The 2sσ level of OLi¹⁰⁺ at R = 1 bohr

An electron in ℝ³ has H = −½Δ − 8/r_A − 3/r_B in atomic units, with A and B fixed 1 apart. In ξ = r_A+r_B and η = r_B−r_A, 2sσ has axial angular momentum m = 0, one node in ξ and no node in η. We enclose the 2sσ eigenvalue E.

Bounds are rounded outwards (lower ones down, upper ones up). Gaps and percentages come from the printed numbers, unless stated otherwise.

At R = 0 the level is the 2s state of charge 11, at −121/8. At large R, 2sσ becomes A's n = 2 parabolic state with n₁ = 1, n₂ = 0, at −8.

With E = −2p², 2r_Ar_B(H−E) splits into
X = −∂(ξ²−1)∂ + p²(ξ²−1) − 11ξ on ξ > 1 and Y = −∂(1−η²)∂ + p²(1−η²) − 5η on |η| < 1.
Let α be X's second eigenvalue, and β Y's lowest. Both grow with p, and they cancel at the p of 2sσ. So any p and λ with α ≥ λ ≥ −β prove E ≥ −2p², and the reverse inequalities prove the reverse.

For a lower bound take p = 2.26 and λ = 0.4, and put ν = 11/2p = 275/113 and x = 4.52(ξ−1). Expand in Laguerre functions, f = e^(−x/2) Σ cₖLₖ(x). X is the diagonal 9.04(k+1/2) − ν(ν−1) − 11, plus D†D with D = x d/dx + x/2 − 162/113. D†D is a sum of squares that link neighbouring k. Dropping the squares that reach k ≥ 3 can only lower X − 0.4. It leaves a diagonal tail ≥ 16.7 and this form, exact in the proof and rounded here:
−10.37c₀² − 1.329c₁² + 7.711c₂² + (1.434c₀ + c₁)² + (0.4336c₁ + 2c₂)².
Gaussian elimination, here and below on the exact form, gives the pivots −8.31 (c₀), 0.106 (c₁), 4.64 (c₂). Each negative one counts an eigenvalue under λ, and with one negative pivot, α ≥ 0.4.

On series Σ (2l+1)uₗPₗ(η) of Legendre polynomials, Y + 0.4 has the form Σ [(2l+1)(l²+l−4.6)uₗ² + 5(l+1)(uₗ−uₗ₊₁)² + 5.1076(l+1)(l+2)(uₗ−uₗ₊₂)²/(2l+3)]. Dropping the squares that reach l ≥ 6 leaves a tail ≥ 37.4 and this symmetric 6×6 band matrix:
l | diagonal | to l+1 | to l+2 | pivot
0 | 3.805 | −5 | −3.405 | 3.81
1 | 13.33 | −10 | −6.129 | 6.76
2 | 44.16 | −15 | −8.756 | 10.1
3 | 104.3 | −20 | −11.35 | 20.5
4 | 192.4 | −25 | – | 89.0
5 | 315.8 | – | – | 282
With no negative pivot, β ≥ −0.4 and E ≥ −2(2.26)² ≥ −10.216.

For an upper bound keep every square, but set the coefficients with k ≥ 3 or l ≥ 6 to zero, which can only raise α and β. At p = 2.25, λ = 0.37 and ν = 22/9, X − 0.37 gives
−10.40c₀² − 1.401c₁² + 7.599c₂² + (1.444c₀ + c₁)² + (0.4444c₁ + 2c₂)² + (−0.5556c₂)²,
with pivots −8.31 (c₀), 0.0476 (c₁), −4.69 (c₂), so α < 0.37. Y + 0.37 gives Σ [(2l+1)(l²+l−4.63)uₗ² + 5(l+1)(uₗ−uₗ₊₁)² + 5.0625(l+1)(l+2)(uₗ−uₗ₊₂)²/(2l+3)], which is about −13 at (u₀, u₁, u₂, u₃, u₄, u₅) = (36, 21, 9, 3, 1, 0). So β < −0.37 and E < −10.125.

Keeping N Laguerre and L Legendre terms, and tuning p, gives these bounds on E. The spreads are the distances between the two bounds on α, and on β, at the true p.
N | L | α spread | β spread | lower | upper | gap/(−E) | time
0 | 0 | – | – | −17.3 | none | – | 5 ms
3 | 2 | 0.002 | 4 | −13.9 | −9.2 | 46% | 7 ms
3 | 4 | 0.002 | 0.3 | −10.45 | −10.13 | 3.2% | 6 ms
3 | 6 | 0.002 | 0.002 | −10.1614 | −10.1580 | 0.033% | 7 ms
4 | 8 | 5×10⁻⁵ | 3×10⁻⁶ | −10.158582 | −10.158535 | 0.00046% | 6 ms
5 | 8 | 3×10⁻⁶ | 3×10⁻⁶ | −10.1585538 | −10.1585487 | 5.0×10⁻⁵% | 6 ms
6 | 10 | 2×10⁻⁷ | 2×10⁻⁹ | −10.15854969 | −10.15854952 | 1.7×10⁻⁶% | 6 ms
The first row, with no squares, solves 6p + 5.5/p − 30.25/p² = 16. With long cuts but one whole group of squares omitted, the bound is −12.3 without p²(1−η²) (21% too low), −11.6 without 5(1−η) (14% too low) and −11.3 without D†D (11% too low).

Uncertified, the eigenfunctions of X and Y for 2sσ have ⟨ξ⟩ = 1.644, ⟨ξ²⟩ = 3.008, ⟨η⟩ = 0.785 and ⟨η²⟩ = 0.662. So ⟨1/r_A⟩ = 2(1.644 + 0.785)/(3.008 − 0.662) = 2.07, ⟨1/r_B⟩ = 2(1.644 − 0.785)/(3.008 − 0.662) = 0.732. Their unrounded values give ⟨−½Δ⟩ = 8.61 and, by the virial theorem, dE/dR = 1.6.

Changing B's charge at R = 1, cuts that reach a gap of 0.01% before rounding give:
Z_B | p | N | L | E
0 | 2.0 | 2 | 7 | [−8.0001, −7.9999]
0.75 | 2.1 | 3 | 7 | [−8.5330, −8.5325]
1.5 | 2.1 | 3 | 7 | [−9.0705, −9.0696]
2.25 | 2.2 | 4 | 7 | [−9.6119, −9.6117]
3 | 2.3 | 4 | 7 | [−10.159, −10.158]
3.75 | 2.3 | 4 | 7 | [−10.711, −10.710]
4.5 | 2.4 | 4 | 7 | [−11.269, −11.268]